Density-matrix bounds for HPO⁺ as O–P–H bends, (5e, 4o)

The model geometry is Cs, with these bond lengths in Å: P–O 1.48; P–H 1.48. Angle: H–P–O 106°. From there the angle O–P–H is set to θ = 90°, 105°, 120°, 135°, 150°, 165° and 180°. At each point H is the Coulomb Hamiltonian of 5 electrons in the 4 natural orbitals of a ²A′ CASSCF/cc-pVDZ solution, with 9 inner orbitals (8 a′, 1 a″) kept full. This finite model is defined by its integrals in double precision, and its lower bounds say nothing about the continuum.

Orbitals at 105° (Cs labels; main atomic weights):
1 (a′): in-plane π(P–O); O 2p 44%, P 3p 35%
2 (a″): π(P–O); O 2p 72%, P 3p 26%
3 (a′): in-plane π*(P–O); O 2p 51%, P 3p 24%
4 (a″): π*(P–O); P 3p 70%, O 2p 27%

E(θ) is H's lowest doublet eigenvalue, in millihartree (mEh) from −415.775 hartree. The correlation energy will mean its depth below Φ, the high-spin determinant of these orbitals with most weight in that state. How do the lower bounds hold up along this path, and what do they prove about its shape?

Energy bounds are rounded outwards (lower ones down, upper ones up). The gaps and percentages that follow come from the printed numbers, and are rounded up where marked ≤.

⟨H⟩ is linear in the one- and two-electron density matrices (the moments), so its minimum under conditions that every state obeys is a lower bound, here certified in interval arithmetic. The minimizing moments are called the optimum. With annihilators a, occupations n = a†a and their total N, ⟨B†B⟩ ≥ 0 for any linear combination B of monomials aa (D), a†a† (Q) or a†a (G). For aaa (T1) or a†aa (T2), the three-electron terms cancel in ⟨B†B + BB†⟩ ≥ 0. With S_z = S = 1/2, the sum rules are ⟨X(N↑ − 3)⟩ = ⟨X(N↓ − 2)⟩ = ⟨XS₊⟩ = 0 for X = 1 or a†a.

Full CI gives the trial state Ψ (²A′), which is numerically exact, so the gaps below are the lower bounds' own slack.
θ | natural occupations | weight of Φ | correlation energy | E ≤
90° | 1.97 1.93 1.03 0.08 | 0.95 | 52.1 | −58.519
105° | 1.95 1.90 1.04 0.10 | 0.93 | 61.2 | −61.552
120° | 1.95 1.89 1.04 0.11 | 0.92 | 63.1 | −58.880
135° | 1.97 1.89 1.03 0.12 | 0.92 | 60.2 | −48.965
150° | 1.97 1.88 1.02 0.12 | 0.93 | 57.3 | −30.637
165° | 1.98 1.89 1.02 0.12 | 0.93 | 55.2 | −3.327
180° | 1.98 1.89 1.02 0.11 | 0.94 | 53.8 | 31.990

Lower bounds, with each gap as a share of the correlation energy:
θ | DQ | DQG | DQG+T1 | DQG+T1+T2
90° | −145.3 (167%) | −61.03 (4.8%) | −58.520 (≤ 0.0020%) | −58.520 (≤ 0.0020%)
105° | −150.2 (145%) | −63.93 (3.9%) | −61.553 (≤ 0.0017%) | −61.553 (≤ 0.0017%)
120° | −139.4 (128%) | −60.601 (2.7%) | −58.881 (≤ 0.0016%) | −58.881 (≤ 0.0016%)
135° | −120.3 (118%) | −50.168 (2.0%) | −48.966 (≤ 0.0017%) | −48.966 (≤ 0.0017%)
150° | −93.9 (110%) | −31.526 (1.6%) | −30.638 (≤ 0.0018%) | −30.638 (≤ 0.0018%)
165° | −60.4 (103%) | −4.046 (1.3%) | −3.328 (≤ 0.0019%) | −3.328 (≤ 0.0019%)
180° | −26.6 (109%) | 31.217 (1.4%) | 31.989 (≤ 0.0019%) | 31.989 (≤ 0.0019%)
mean seconds | 0.02 | 0.04 | 0.06 | 0.1

Next is the DQG optimum, uncertified. An eigenvalue is the least value of a condition's mean square over B with coefficients of norm 1 (– if above −10⁻⁵).
θ | DQG gap | largest difference from Ψ's occupations | T1 eigenvalue | T2 eigenvalue | gap closed by T1
90° | 2.511 | 0.012 | −0.0080 | −0.0083 | 99.96%
105° | 2.378 | 0.011 | −0.0067 | −0.0082 | 99.96%
120° | 1.721 | 0.0059 | −0.0045 | −0.0048 | 99.9%
135° | 1.203 | 0.0035 | −0.0034 | −0.0038 | 99.9%
150° | 0.889 | 0.0024 | −0.0026 | −0.0030 | 99.9%
165° | 0.719 | 0.0019 | −0.0021 | −0.0025 | 99.9%
180° | 0.773 | 0.0022 | −0.0021 | −0.0024 | 99.9%

At 90°, where the DQG gap is largest in mEh, Ψ has the leading weights |2210⟩ 0.946, |1121⟩ 0.030, |2012⟩ 0.021 (digits are occupations of that point's natural orbitals, in order). The DQG optimum violates T2, for example on orbitals 1 [in-plane π(P–O)], 2 [π(P–O)], 3 [in-plane π*(P–O)] and 4 [π*(P–O)]. Take B₁ = a†₁↓a₄↓a₄↑, B₂ = a†₁↓a₂↓a₂↑ and B₃ = a†₃↓a₄↑a₂↓ (braces are anticommutators).
rounded mean of | Ψ | DQG
{B₁†, B₁} = (1−n₁↓)n₄↑n₄↓ + n₁↓(1−n₄↑)(1−n₄↓) = n₁↓ − n₁↓n₄↑ − n₁↓n₄↓ + n₄↑n₄↓ | 0.9474 | 0.9414
{B₂†, B₂} = (1−n₁↓)n₂↑n₂↓ + n₁↓(1−n₂↑)(1−n₂↓) | 0.0222 | 0.0242
{B₃†, B₃} = n₂↓(1−n₃↓)n₄↑ + (1−n₂↓)n₃↓(1−n₄↑) | 0.0122 | 0.0141
{B₁†, B₂} = [(1−n₁↓) + n₁↓]a†₄↑a†₄↓a₂↓a₂↑ = a†₄↑a†₄↓a₂↓a₂↑ | −0.1417 | −0.1524
{B₁†, B₃} = [n₄↑ + (1−n₄↑)]a†₃↓a†₄↓a₂↓a₁↓ = a†₃↓a†₄↓a₂↓a₁↓ | 0.1030 | 0.1171
{B₂†, B₃} = −[n₂↓ + (1−n₂↓)]a†₂↑a†₃↓a₄↑a₁↓ = −a†₂↑a†₃↓a₄↑a₁↓ | −0.0154 | −0.0169
For B = B₁ + 4B₂ − 4B₃, the last column gives ⟨B†B + BB†⟩ = 0.9414 + 16×0.0242 + 16×0.0141 − 8×0.1524 − 8×0.1171 + 32×0.0169 = −0.0610, against 0.0330 in Ψ. Alone, this 3×3 block gives E ≥ −60.86, closing 6.8% of the gap.

That optimum also violates T1, for example on orbitals 1 [in-plane π(P–O)], 2 [π(P–O)], 3 [in-plane π*(P–O)] and 4 [π*(P–O)]. Take B₁ = a₂↓a₂↑a₁↓ and B₂ = a₄↓a₃↓a₂↑.
rounded mean of | Ψ | DQG
{B₁†, B₁} = n₁↓n₂↑n₂↓ + (1−n₁↓)(1−n₂↑)(1−n₂↓) = 1 − n₁↓ − n₂↑ − n₂↓ + n₁↓n₂↑ + n₁↓n₂↓ + n₂↑n₂↓ | 0.9465 | 0.9407
{B₂†, B₂} = n₂↑n₃↓n₄↓ + (1−n₂↑)(1−n₃↓)(1−n₄↓) | 0.0113 | 0.0133
{B₁†, B₂} = −[n₂↑ + (1−n₂↑)]a†₁↓a†₂↓a₄↓a₃↓ = −a†₁↓a†₂↓a₄↓a₃↓ | −0.1030 | −0.1171
In the last column the cross term's size exceeds the Cauchy–Schwarz limit √(0.9407×0.0133) = 0.1119. For B = B₁ + 7B₂, ⟨B†B + BB†⟩ = 0.9407 + 49×0.0133 − 14×0.1171 = −0.0470, against 0.0582 in Ψ. Alone, this 2×2 block gives E ≥ −60.99, closing 1.6% of the gap.

At 105°, Ψ has the leading weights |2210⟩ 0.929, |1121⟩ 0.042, |2012⟩ 0.024. The DQG optimum violates T1, for example on orbitals 1 [in-plane π(P–O)], 2 [π(P–O)], 3 [in-plane π*(P–O)] and 4 [π*(P–O)]. Take B₁ = a₄↓a₄↑a₃↓ and B₂ = a₄↓a₂↑a₁↓.
rounded mean of | Ψ | DQG
{B₁†, B₁} = n₃↓n₄↑n₄↓ + (1−n₃↓)(1−n₄↑)(1−n₄↓) = 1 − n₃↓ − n₄↑ − n₄↓ + n₃↓n₄↑ + n₃↓n₄↓ + n₄↑n₄↓ | 0.9310 | 0.9259
{B₂†, B₂} = n₁↓n₂↑n₄↓ + (1−n₁↓)(1−n₂↑)(1−n₄↓) | 0.0263 | 0.0286
{B₁†, B₂} = [n₄↓ + (1−n₄↓)]a†₃↓a†₄↑a₂↑a₁↓ = a†₃↓a†₄↑a₂↑a₁↓ | −0.1561 | −0.1686
In the last column the cross term's size exceeds the Cauchy–Schwarz limit √(0.9259×0.0286) = 0.1627. For B = B₁ + 5B₂, ⟨B†B + BB†⟩ = 0.9259 + 25×0.0286 − 10×0.1686 = −0.0451, against 0.0275 in Ψ. Alone, this 2×2 block gives E ≥ −63.84, closing 3.8% of the gap.

At 180°, Ψ has the leading weights |2210⟩ 0.935, |2012⟩ 0.041, |1121⟩ 0.017. The DQG optimum violates T1, for example on orbitals 1, 2 [π(P–O)] and 3, 4 [π*(P–O)]. Take B₁ = a₂↓a₂↑a₁↓, B₂ = a₄↑a₃↓a₂↓ and B₃ = a₄↓a₃↓a₂↑.
rounded mean of | Ψ | DQG
{B₁†, B₁} = n₁↓n₂↑n₂↓ + (1−n₁↓)(1−n₂↑)(1−n₂↓) = 1 − n₁↓ − n₂↑ − n₂↓ + n₁↓n₂↑ + n₁↓n₂↓ + n₂↑n₂↓ | 0.9375 | 0.9357
{B₂†, B₂} = n₂↓n₃↓n₄↑ + (1−n₂↓)(1−n₃↓)(1−n₄↑) | 0.0109 | 0.0119
{B₃†, B₃} = n₂↑n₃↓n₄↓ + (1−n₂↑)(1−n₃↓)(1−n₄↓) | 0.0069 | 0.0069
{B₁†, B₂} = [n₂↓ + (1−n₂↓)]a†₁↓a†₂↑a₄↑a₃↓ = a†₁↓a†₂↑a₄↑a₃↓ | 0.1004 | 0.1075
{B₁†, B₃} = −[n₂↑ + (1−n₂↑)]a†₁↓a†₂↓a₄↓a₃↓ = −a†₁↓a†₂↓a₄↓a₃↓ | −0.0729 | −0.0801
{B₂†, B₃} = [n₃↓ + (1−n₃↓)]a†₂↓a†₄↑a₄↓a₂↑ = a†₂↓a†₄↑a₄↓a₂↑ | −0.0074 | −0.0079
For B = B₁ − 5B₂ + 4B₃, the last column gives ⟨B†B + BB†⟩ = 0.9357 + 25×0.0119 + 16×0.0069 − 10×0.1075 − 8×0.0801 + 40×0.0079 = −0.0562, against 0.0292 in Ψ. Alone, this 3×3 block gives E ≥ 31.498, closing 36% of the gap.

One point's lower bound and another's upper bound enclose E(180°) − E(105°), which the trial energies put at 93.542.
conditions | at least | at most | width over that
DQG | 31.217 − (−61.552) = 92.769 | 31.990 − (−63.93) = 95.92 | 3.4%
DQG+T1 | 31.989 − (−61.552) = 93.541 | 31.990 − (−61.553) = 93.543 | 0.0021%
DQG+T1+T2 | 31.989 − (−61.552) = 93.541 | 31.990 − (−61.553) = 93.543 | 0.0021%
DQG proves that 105° is the lowest of these points in this orbital space, whereas DQ cannot rule out 90°, 120°, 135° or 150°.